Ground-state bootstrap of two coupled Kerr oscillators with one-photon driving

Bosonic modes a and b have, with no cut-off on the number of quanta,
  H = a†²a² − 2(a† + a) + b†²b² − 2(b† + b) − (a†²b + b†a²).
Bound its lowest eigenvalue E₀ on both sides.

Bounds, including derived ones, are rounded outwards (lower ones down, upper ones up). Widths and growth factors come from the printed numbers, and keep two significant digits.

Means are taken in a ground state, averaged over complex conjugation, so they are real. The equations of motion are
  [a, H] = 2a†a² − 2a†b − 2
  [b, H] = 2b†b² − a² − 2
Stationarity, ⟨[O, H]⟩ = 0, gives
  O = a: 2⟨a†a²⟩ − 2⟨b†a⟩ − 2 = 0
  O = b: 2⟨b†b²⟩ − ⟨a²⟩ − 2 = 0
  O = a²: 4⟨a†a³⟩ − 4⟨a†ab⟩ + 2⟨a²⟩ − 4⟨a⟩ − 2⟨b⟩ = 0
  O = a†b: −2⟨a†b†a²⟩ + 2⟨b†²ab⟩ − ⟨a†a²⟩ + 2⟨b†ab⟩ − 2⟨a⟩ + 2⟨b⟩ = 0
  O = ab: 2⟨a†a²b⟩ + 2⟨b†ab²⟩ − ⟨a³⟩ − 2⟨b†²a⟩ − 2⟨a⟩ − 2⟨b⟩ = 0
No operator lowers the ground energy, so ⟨O†[H, O]⟩ ≥ 0:
  O = a: −2⟨a†²a²⟩ + 2⟨b†a²⟩ + 2⟨a⟩ ≥ 0
  O = a†: 2⟨a†²a²⟩ − 2⟨b†a²⟩ + 4⟨a†a⟩ − 2⟨a⟩ ≥ 0
  O = b: −2⟨b†²b²⟩ + ⟨b†a²⟩ + 2⟨b⟩ ≥ 0
  O = b†: 2⟨b†²b²⟩ − ⟨b†a²⟩ + 4⟨b†b⟩ − 2⟨b⟩ ≥ 0
  O = a†a: 4⟨b†a²⟩ + 2⟨a⟩ ≥ 0
  O = a†b: 2⟨a†²b†a²b⟩ − 2⟨a†b†²ab²⟩ + ⟨a†b†a³⟩ − 2⟨b†²a²b⟩ + 4⟨a†b†ab⟩ − 2⟨b†²b²⟩ + ⟨b†a²⟩ + 2⟨a†ab⟩ − 2⟨b†ab⟩ + 2⟨b⟩ ≥ 0

By themselves, squares O†O with O above degree 2 add nothing, since their leading terms can't cancel. They count in the rows that impose both ⟨O†O⟩ ≥ 0 and ⟨O†[H, O]⟩ ≥ 0. The table has the least and greatest ⟨H⟩ that the constraints allow, for all O up to a degree, from exactly checked semidefinite duals. The width between them is relative to 0.650, the best upper bound's gain over the best coherent state, whose energy is about −9.217.

constraints | free moments | lower | upper | width | seconds
squares only | 37 | −9.8696 | none | — | 0.04
both, degree 2 | 55 | −9.8696 | −8.647 | 1.9 | 0.1
both, degree 3 | 126 | −9.8674504 | −9.86726 | 2.9×10⁻⁴ | 1
both, degree 4 | 236 | −9.867446075 | −9.867446073 | 3.1×10⁻⁹ | 27

A trial state with 30 oscillator states a mode gives E₀ ≤ −9.867446074. With constraints left out at degree 3, each bound's distance from the opposite end of the best interval, [−9.867446075, −9.867446074], grows by the factor in brackets:

restriction | lower | upper
O above degree 2 only annihilates | −9.8686 (×270) | −9.805 (×340)
O above degree 2 has at most one creation operator | −9.86778 (×77) | −9.8582 (×50)
no O above degree 2 mixes modes | −9.86772 (×63) | −9.847 (×110)
⟨O†[H, O]⟩ ≥ 0 only to degree 2, stationarity kept | −9.867510 (×15) | −9.8636 (×21)
⟨O†O⟩ only to degree 2 | −9.8687 (×290) | −9.818 (×270)

With ⟨H⟩ at most the trial state's energy, the constraints bound other means, beside uncertified values.

mean of | certified at degree 3 | an optimum with squares only
a†a | [2.12866, 2.12868] | 2.13
b†b | [1.79705, 1.79707] | 1.80
a†²a² | [4.03414, 4.03417] | 4.03
a† + a | [2.89340, 2.89342] | 2.89
a†² + a² | [3.89882, 3.89885] | 3.90
a†b + b†a | [3.82207, 3.82210] | 3.82
a†b† + ab | [3.47903, 3.47906] | 3.48
a†b†ab | [3.56549, 3.56553] | 3.57

The best coherent state, rounded to a = 1.4 and b = 1.3, gives E₀ ≤ −9.198. The ratio ⟨a†²a²⟩/⟨a†a⟩² is in [0.8902, 0.8904], so the number distribution is narrower than Poisson's. The variance of a + a† is in [0.7842, 0.7845], below the vacuum's 1. The covariance of a†a and b†b is negative, in [−0.25990, −0.25977].